Relaxation rate of a birth–death process with pairwise autocatalysis

A count n = 0, 1, 2, … rises by one at rate b(n) = 3 + 4n + 0.2n(n − 1) (inflow + division + pairwise autocatalysis) and falls by one at rate d(n) = n(n − 1) + 8 min(n, 2) (pairwise competition + service). Bound the generator's gap Δ, with no cut-off on n.

Bounds are rounded outwards (lower ones down, upper ones up), and the constant B in Hardy's inequality is rounded up. Percentages come from the printed bounds.

For any observable f, the differences f(n+1) − f(n) decay under a tridiagonal matrix whose row n is −d(n), a(n) = b(n) + d(n+1), −b(n+1). Constants drop out, so its lowest level is Δ. A positive trial vector with successive ratios v(n) gives Chen's Barta-type bound Δ ≥ inf κ(n), κ = a(n) − d(n)/v(n−1) − b(n+1)v(n).
With v = 1, κ = 1.6n − 4 for n ≥ 2, and runs 4, 5.6, −0.8, 0.8, 2.4, 4, …. Its least value is at n = 2, and gives no bound.
With v = 21/20, κ = (79n² + 2819n − 7535)/2100 for n ≥ 2, and runs 3.65, 5.41, −0.753, 0.778, 143/60, 4.06, …. Its least value is at n = 2, and gives no bound.

From π(n+1)/π(n) = b(n)/d(n+1), the equilibrium π runs 0.59, 0.22, 0.086, 0.044, 0.026, 0.015, 0.0090, 0.0051, 0.0028, …, with median 0. Hardy's inequality gives Δ ≥ 1/(4B), where B is the largest product of a tail's probability and the resistance Σ1/(πb) between it and the median. From the unrounded π, the largest is 0.105 × 2.24 for n ≥ 3. So Δ ≥ 1/(4 × 0.236) ≥ 1.05.

To force κ ≥ x, take p(n) = b(n+1)v(n) from the pivots p(n) = a(n) − x − b(n)d(n)/p(n−1):
n | b | d | a | p at x = 3.15, rounded down | at 3.16, up
0 | 3 | 0 | 11 | 7.85 | 7.84
1 | 7 | 8 | 25 | 14.716 | 14.698
2 | 11.4 | 18 | 33.4 | 16.305 | 16.279
3 | 16.2 | 22 | 44.2 | 19.191 | 19.147
4 | 21.4 | 28 | 57.4 | 23.027 | 22.946
5 | 27 | 36 | 73 | 27.638 | 27.48
6 | 33 | 46 | 91 | 32.925 | 32.6
7 | 39.4 | 58 | 111.4 | 38.843 | 38.142
8 | 46.2 | 72 | 134.2 | 45.412 | 43.83
9 | 53.4 | 88 | 159.4 | 52.77 | 49.026
10 | 61 | 106 | 187 | 61.318 | 51.951
11 | 69 | 126 | 217 | 72.064 | 46.49
12 | 77.4 | 148 | 249.4 | 87.291 | −0.16137
13 | 86.2 | 172 | 284.2 | – | –
As p(12) ≥ b(13), continue with v = 1. Then κ(13 + j) − 3.15 ≥ 1.6j + 13.65 ≥ 0, so Δ ≥ 3.15. The pivot −0.16137 shows that a finite block has a level at or below 3.16, so Δ ≤ 3.16.

The same two tests, with x optimized:
pivots kept | tail v | Δ ≥ | Δ ≤ | width over the best upper bound | seconds
3 | 51/50 | 0.803 | 6.09 | 168% | 0.03
5 | 1 | 2.59 | 4.31 | 55% | 0.03
8 | 1 | 3.02 | 3.39 | 12% | 0.02
11 | 1 | 3.140 | 3.185 | 1.4% | 0.03
14 | 1 | 3.15197 | 3.1559 | 0.12% | 0.03
16 | 1 | 3.15268 | 3.15333 | 0.021% | 0.03
19 | 1 | 3.15279 | 3.15284 | 0.0016% | 0.04

So 3.15279 ≤ Δ ≤ 3.15284, a width of 0.0016% of the upper bound. Hardy reaches 33% of that bound. The test function n has ⟨b⟩/Var n ≈ 6.77/2.08, about 1.03 times that bound (uncertified).